Bottom of the lowest band, from local energies, in a hexagonal lattice with space group P6̄c2

A particle in the infinite continuum has H = −∇² + V, where

V = 0.4 C₁ + 0.3 C₂
C₁ = sin x − sin y − sin(x − y)
C₂ = [sin(2x − y) − sin(x − 2y) − sin(x + y)] sin z

The coordinates are the phases bᵢ·r of the cell's reciprocal basis, so ∇² = ∂x² + ∂x∂y + ∂y² + 0.5∂z², with energies in units of ħ²b₁²/2m. Reciprocal vectors G = (h, j, l) have integer entries, and |G|² = h² + hj + j² + 0.5l². Bound the least energy E₀, which is measured from V's mean.

Bounds and percentage ranges are rounded outwards (lower limits down, upper ones up). Percentages come from the printed numbers.

Term by term V ≥ −(0.4×3 + 0.3×3) = −2.1, and subdividing the cell proves V ≥ v = −1.04. To improve on E₀ ≥ −1.04, write H = (∇ + ∇S)†·(∇ + ∇S) + ε, with S real and periodic. Here ε = V + ∇²S − |∇S|² is the local energy of exp(−S). The first term is nonnegative and annihilates exp(−S), so min ε ≤ E₀ ≤ max ε (Barta).

Build S from C₁ and C₂. Each symmetrized wave C below has −∇²C = tC, so its coefficient in ∇Cᵢ·∇Cⱼ is that in CᵢCⱼ times (tᵢ + tⱼ − t)/2.

wave | t | size at most
C₁ | 1 | 3
C₂ | 3.5 | 3
C₃ = cos x + cos y + cos(x − y) | 1 | 3
C₄ = cos 2z | 2 | 1
C₅ = cos(2x − y) + cos(x − 2y) + cos(x + y) | 3 | 3
C₆ = cos 2x + cos 2y + cos(2x − 2y) | 4 | 3
C₇ = [cos(2x − y) + cos(x − 2y) + cos(x + y)] cos 2z | 5 | 3
C₈ = [cos(3x − 2y) − cos(3x − y) − cos(2x − 3y) + cos(2x + y) + cos(x − 3y) − cos(x + 2y)] sin z | 7.5 | 6
C₉ = cos 3x + cos 3y + cos(3x − 3y) | 9 | 3
C₁₀ = [cos 3x + cos 3y + cos(3x − 3y)] cos 2z | 11 | 3
C₁₁ = cos(4x − 2y) + cos(2x − 4y) + cos(2x + 2y) | 12 | 3
C₁₂ = [cos(4x − 2y) + cos(2x − 4y) + cos(2x + 2y)] cos 2z | 14 | 3

C₁² = 3/2 − C₃ + C₅ − (1/2) C₆, so |∇C₁|² = 3/2 − (1/2) C₃ − (1/2) C₅ + (1/2) C₆
C₁C₂ = (1/2) C₈, so ∇C₁·∇C₂ = −(3/4) C₈
C₂² = 3/4 − (3/4) C₄ − (1/2) C₅ + (1/2) C₇ + (1/2) C₉ − (1/2) C₁₀ − (1/4) C₁₁ + (1/4) C₁₂, so |∇C₂|² = 21/8 − (15/8) C₄ − C₅ + (1/2) C₇ − (1/2) C₉ + C₁₀ + (5/8) C₁₁ − (7/8) C₁₂

For S = s₁C₁ + s₂C₂, ε has mean −1.5 s₁² − 2.625 s₂², and its terms include C₁ times 0.4 − s₁ and C₂ times 0.3 − 3.5 s₂.

The coefficients 0.4 and 3/35 would make ∇²S cancel V. Tuned for a term-by-term estimate, S = 0.19 C₁ + 0.085 C₂ gives
ε = −0.073115625 + 0.21 C₁ + 0.0025 C₂ + 0.01805 C₃ + 0.013546875 C₄ + 0.025275 C₅ − 0.01805 C₆ − 0.0036125 C₇ + 0.024225 C₈ + 0.0036125 C₉ − 0.007225 C₁₀ − 0.004515625 C₁₁ + 0.006321875 C₁₂.
The waves add up to at most 1.0564 in size, so E₀ ≥ −1.130, which is no better than v.

Tuned for the true minimum, S = 0.25 C₁ + 0.064 C₂ gives
ε = −0.104502 + 0.15 C₁ + 0.076 C₂ + 0.03125 C₃ + 0.00768 C₄ + 0.035346 C₅ − 0.03125 C₆ − 0.002048 C₇ + 0.024 C₈ + 0.002048 C₉ − 0.004096 C₁₀ − 0.00256 C₁₁ + 0.003584 C₁₂.
At (π, π/2, π/2), ε ≈ −0.375, and subdivision proves −0.412 ≤ ε ≤ 0.39 everywhere.

Since min ε is concave in S, it can be maximized numerically, and then proved by subdivision. The listed waves join S in order of their terms' sizes in the last ε above. The shortfall is measured from the upper end of −0.2452 ≤ E₀ ≤ −0.2451, which Ritz's method and a Schur complement give in 569 fully symmetric functions (the ground state is positive, so it has that symmetry).

waves in S | rounded coefficients of C₁, C₂ | E₀ ≥ | relative shortfall | time
C₁ and C₂ | 0.25, 0.064 | −0.411 | 68% | 0.2 s
+ C₅, C₈ | 0.29, 0.069 | −0.396 | 62% | 0.5 s
+ C₃, C₆, C₁₀ | 0.31, 0.073 | −0.312 | 27% | 3.8 s
+ C₄, C₇, C₉, C₁₁, C₁₂ | 0.34, 0.078 | −0.279 | 14% | 0.6 s
+ 12 more from the previous row's ε | 0.36, 0.081 | −0.262 | 6.9% | 1.0 s

Add one wave to C₁ and C₂ and optimize again, for six of the ten others. C₃ with a rounded coefficient of 0.059 gives E₀ ≥ −0.365 (removing 28% of the shortfall), C₅ with 0.0098 gives −0.397 (8.4%), C₆ with −0.0080 gives −0.374 (22%) and C₁₀ with −0.00067 gives −0.402 (5.4%). C₈ and C₁₂ each remove little or nothing.

Second-order perturbation theory gives −0.4²×(3/2)/1 − 0.3²×(3/4)/3.5 ≈ −0.25929, which is provably too low, by 5.7% to 5.8% of |E₀|.